Ising trimerized chain, with J₁, J₂, J₃, J₄, J₅ and h

Each cell of an infinite trimerized chain has spins a, b and c, each ±1. A prime marks a spin of the previous cell. The energy is the sum over cells of w = J₁(ab + bc) + J₂ac′ + J₃(ab′ + bc′) + J₄(aa′ + bb′ + cc′) + J₅abc − h(a + b + c). Bound the least energy per cell, E₀, over all sequences, for (J₁, J₂, J₃, J₄, J₅, h) = (1, 2, 1, 1, 1, 5), (3, −2, −2, 1, 2, 5) and (1, 1, 1, 1, 1, 2).

A sequence is a walk v → v′ on 8 states, the last cell, and w(x) is the cost of appending x. For any function u, u(v′) − u(v) telescopes, so E₀ ≥ min [w + u(v′) − u(v)] over all steps. Any cycle's mean cost is an upper bound, and the best u reaches the minimum mean cycle.

For (1, 2, 1, 1, 1, 5), no step is cheaper than appending +++ to −−−, so E₀ ≥ 2 − 2 − 2 − 3 + 1 − 15 = −19. Howard's policy iteration chooses one step p from each state, at first the cheapest. It keeps the best cycle, reroutes the states that miss it, and solves u(v) = w − (cycle mean) + u(v′) along p. The next round takes the steps of least w + u(v′). The table gives each round's p, after rerouting, and its u.

v | w(+++) | w(++−) | w(+−+) | w(+−−) | w(−++) | w(−+−) | w(−−+) | w(−−−) | p₁ | u₁ | p₂ | u₂ | p₃ | u₃
+++ | −5 | −1 | −5 | 7 | −7 | 1 | 1 | 9 | −++ | 0 | −++ | 0 | −++ | 0
++− | −13 | −5 | −9 | 7 | −7 | 5 | 5 | 17 | +++ | −6 | +++ | −16/3 | +++ | −5
+−+ | −9 | −5 | −5 | 7 | −7 | 1 | 5 | 13 | +++ | −2 | ++− | −8/3 | ++− | −2
+−− | −17 | −9 | −9 | 7 | −7 | 5 | 9 | 21 | +++ | −10 | +++ | −28/3 | +++ | −9
−++ | −7 | −3 | −7 | 5 | −5 | 3 | 3 | 11 | +++ | 0 | ++− | −2/3 | +−+ | −1
−+− | −15 | −7 | −11 | 5 | −5 | 7 | 7 | 19 | +++ | −8 | +++ | −22/3 | +++ | −7
−−+ | −11 | −7 | −7 | 5 | −5 | 3 | 7 | 15 | +++ | −4 | ++− | −14/3 | ++− | −4
−−− | −19 | −11 | −11 | 5 | −5 | 7 | 11 | 23 | +++ | −12 | +++ | −34/3 | +++ | −11

Gaps are relative to the full range of the energy per cell, from the minimum to the maximum mean cycle, 31.
Round 1: repeating (−++ +++) gives E₀ ≤ −7. A worst step, +−+ → ++−, gives E₀ ≥ −5 − 6 + 2 = −9, a gap of 6.5%.
Round 2: repeating (−++ ++− +++) gives E₀ ≤ −23/3. The worst step, −++ → +−+, gives E₀ ≥ −7 − 8/3 + 2/3 = −9, a gap of 4.3%.
Round 3: repeating (−++ +−+ ++− +++) gives E₀ ≤ −8. Take u = u₃. Then no excess Δ = w + u(v′) − u(v) + 8 is negative:

v | u | Δ(+++) | Δ(++−) | Δ(+−+) | Δ(+−−) | Δ(−++) | Δ(−+−) | Δ(−−+) | Δ(−−−)
+++ | 0 | 3 | 2 | 1 | 6 | 0 | 2 | 5 | 6
++− | −5 | 0 | 3 | 2 | 11 | 5 | 11 | 14 | 19
+−+ | −2 | 1 | 0 | 3 | 8 | 2 | 4 | 11 | 12
+−− | −9 | 0 | 3 | 6 | 15 | 9 | 15 | 22 | 27
−++ | −1 | 2 | 1 | 0 | 5 | 3 | 5 | 8 | 9
−+− | −7 | 0 | 3 | 2 | 11 | 9 | 15 | 18 | 23
−−+ | −4 | 1 | 0 | 3 | 8 | 6 | 8 | 15 | 16
−−− | −11 | 0 | 3 | 6 | 15 | 13 | 19 | 26 | 31

Δ vanishes along ++− → +++ → −++ → +−+ → ++−, which repeats (+++ −++ +−+ ++−), so E₀ = (−J₅ − 3h)/2 = −8. No other cycle ties. A cheapest fault, …(+++ −++ +−+ ++−) +++ +−+ ++− (+++ −++ +−+ ++−)…, pays 1 on +++ → +−+. Now vary J₃ alone. As E₀ is concave, certificates at the crossings and limits (not shown) prove the whole table.

a ground state | E₀ | range
(++− +−+ −++) | (6J₃ − 25)/3 | J₃ ≤ 0
(+++ −++ ++−) | (2J₃ − 25)/3 | 0 ≤ J₃ ≤ 1/2
(+++ −++ +−+ ++−) | −8 | 1/2 ≤ J₃ ≤ 5/2
(+−+) | −3 − 2J₃ | J₃ ≥ 5/2

For (3, −2, −2, 1, 2, 5), no step is cheaper than appending +−+ to −+−, so E₀ ≥ −6 + 2 − 4 − 3 − 2 − 5 = −18.

v | w(+++) | w(++−) | w(+−+) | w(+−−) | w(−++) | w(−+−) | w(−−+) | w(−−−) | p₁ | u₁ | p₂ | u₂ | p₃ | u₃
+++ | −10 | −12 | −14 | 4 | −4 | 2 | 12 | 22 | +−+ | 2 | ++− | 1 | ++− | 4/3
++− | −4 | −2 | −16 | 6 | −6 | 4 | 2 | 16 | +−+ | 0 | +−+ | 0 | +−+ | 0
+−+ | −8 | −10 | −8 | 10 | −10 | −4 | 10 | 20 | ++− | 3 | ++− | 3 | −++ | 8/3
+−− | −2 | 0 | −10 | 12 | −12 | −2 | 0 | 14 | −++ | 1 | −++ | 0 | −++ | 2/3
−++ | −12 | −14 | −16 | 2 | −2 | 4 | 14 | 24 | +−+ | 0 | ++− | −1 | ++− | −2/3
−+− | −6 | −4 | −18 | 4 | −4 | 6 | 4 | 18 | +−+ | −2 | +−+ | −2 | +−+ | −2
−−+ | −10 | −12 | −10 | 8 | −8 | −2 | 12 | 22 | ++− | 1 | ++− | 1 | ++− | 4/3
−−− | −4 | −2 | −12 | 10 | −10 | 0 | 2 | 16 | +−+ | 4 | −++ | 2 | −++ | 8/3

Gaps are relative to the full range, 88/3.
Round 1: repeating (+−+ ++−) gives E₀ ≤ −13. A worst step, +++ → ++−, gives E₀ ≥ −12 − 2 = −14, a gap of 3.4%.
Round 2: repeating (+−+ ++−) gives E₀ ≤ −13. The worst step, +−+ → −++, gives E₀ ≥ −10 − 1 − 3 = −14, a gap of 3.4%.
Round 3: repeating (+−+ −++ ++−) gives E₀ ≤ −40/3. Take u = u₃. Then no excess Δ = w + u(v′) − u(v) + 40/3 is negative:

v | u | Δ(+++) | Δ(++−) | Δ(+−+) | Δ(+−−) | Δ(−++) | Δ(−+−) | Δ(−−+) | Δ(−−−)
+++ | 4/3 | 10/3 | 0 | 2/3 | 50/3 | 22/3 | 12 | 76/3 | 110/3
++− | 0 | 32/3 | 34/3 | 0 | 20 | 20/3 | 46/3 | 50/3 | 32
+−+ | 8/3 | 4 | 2/3 | 16/3 | 64/3 | 0 | 14/3 | 22 | 100/3
+−− | 2/3 | 12 | 38/3 | 16/3 | 76/3 | 0 | 26/3 | 14 | 88/3
−++ | −2/3 | 10/3 | 0 | 2/3 | 50/3 | 34/3 | 16 | 88/3 | 122/3
−+− | −2 | 32/3 | 34/3 | 0 | 20 | 32/3 | 58/3 | 62/3 | 36
−−+ | 4/3 | 10/3 | 0 | 14/3 | 62/3 | 10/3 | 8 | 76/3 | 110/3
−−− | 8/3 | 8 | 26/3 | 4/3 | 64/3 | 0 | 26/3 | 14 | 88/3

Δ vanishes along −++ → ++− → +−+ → −++, which repeats (++− +−+ −++), so E₀ = (6J₃ − 2J₁ − J₂ − 3J₄ − 3J₅ − 3h)/3 = −40/3. No other cycle ties. A cheapest fault, …(++− +−+ −++) +−+ −++ (++− +−+ −++)…, pays 2/3 on −++ → +−+. Now vary J₃ alone.

a ground state | E₀ | range
(++− +−+ −++) | (6J₃ − 28)/3 | J₃ ≤ −5/3
(++− +−+) | J₃ − 11 | −5/3 ≤ J₃ ≤ −3/5
(++− −++ +−+) | (−36 − 2J₃)/3 | −3/5 ≤ J₃ ≤ 0
(+−+) | −12 − 2J₃ | J₃ ≥ 0

For (1, 1, 1, 1, 1, 2), no step is cheaper than appending +++ to −−−, so E₀ ≥ 2 − 1 − 2 − 3 + 1 − 6 = −9.

v | w(+++) | w(++−) | w(+−+) | w(+−−) | w(−++) | w(−+−) | w(−−+) | w(−−−) | p₁ | u₁ | p₂ | u₂
+++ | 3 | 1 | −3 | 3 | −3 | −1 | −1 | 1 | +−+ | 2 | −++ | 2
++− | −3 | −1 | −5 | 5 | −5 | 1 | 1 | 7 | +−+ | 0 | −++ | 0
+−+ | −1 | −3 | −3 | 3 | −3 | −1 | 3 | 5 | ++− | 1 | ++− | 4/3
+−− | −7 | −5 | −5 | 5 | −5 | 1 | 5 | 11 | +++ | −1 | +++ | −2/3
−++ | 1 | −1 | −5 | 1 | −1 | 1 | 1 | 3 | +−+ | 0 | +−+ | 2/3
−+− | −5 | −3 | −7 | 3 | −3 | 3 | 3 | 9 | +−+ | −2 | +−+ | −4/3
−−+ | −3 | −5 | −5 | 1 | −1 | 1 | 5 | 7 | ++− | −1 | ++− | −2/3
−−− | −9 | −7 | −7 | 3 | −3 | 3 | 7 | 13 | +++ | −3 | +++ | −8/3

Gaps are relative to the full range, 52/3.
Round 1: repeating (+−+ ++−) gives E₀ ≤ −4. A worst step, +++ → −++, gives E₀ ≥ −3 − 2 = −5, a gap of 5.8%.
Round 2: repeating (−++ +−+ ++−) gives E₀ ≤ −13/3. Take u = u₂. Then no excess Δ = w + u(v′) − u(v) + 13/3 is negative:

v | u | Δ(+++) | Δ(++−) | Δ(+−+) | Δ(+−−) | Δ(−++) | Δ(−+−) | Δ(−−+) | Δ(−−−)
+++ | 2 | 22/3 | 10/3 | 2/3 | 14/3 | 0 | 0 | 2/3 | 2/3
++− | 0 | 10/3 | 10/3 | 2/3 | 26/3 | 0 | 4 | 14/3 | 26/3
+−+ | 4/3 | 4 | 0 | 4/3 | 16/3 | 2/3 | 2/3 | 16/3 | 16/3
+−− | −2/3 | 0 | 0 | 4/3 | 28/3 | 2/3 | 14/3 | 28/3 | 40/3
−++ | 2/3 | 20/3 | 8/3 | 0 | 4 | 10/3 | 10/3 | 4 | 4
−+− | −4/3 | 8/3 | 8/3 | 0 | 8 | 10/3 | 22/3 | 8 | 12
−−+ | −2/3 | 4 | 0 | 4/3 | 16/3 | 14/3 | 14/3 | 28/3 | 28/3
−−− | −8/3 | 0 | 0 | 4/3 | 28/3 | 14/3 | 26/3 | 40/3 | 52/3

Δ vanishes along +−+ → ++− → −++ → +−+, which repeats (++− −++ +−+), so E₀ = (3J₂ − 2J₁ − 2J₃ − 3J₄ − 3J₅ − 3h)/3 = −13/3. No other cycle ties. A cheapest fault, …(++− −++ +−+) ++− +−+ (++− −++ +−+)…, pays 2/3 on ++− → +−+. Now vary h ≥ 0 alone.

a ground state | E₀ | range
(+++ −−−) | −4 | 0 ≤ h ≤ 5/3
(++− −++ +−+) | (−7 − 3h)/3 | 5/3 ≤ h ≤ 11/3
(+++ −++ +−+ ++−) | (−1 − 3h)/2 | 11/3 ≤ h ≤ 5
(+++ +−+) | 2 − 2h | 5 ≤ h ≤ 7
(+++) | 9 − 3h | h ≥ 7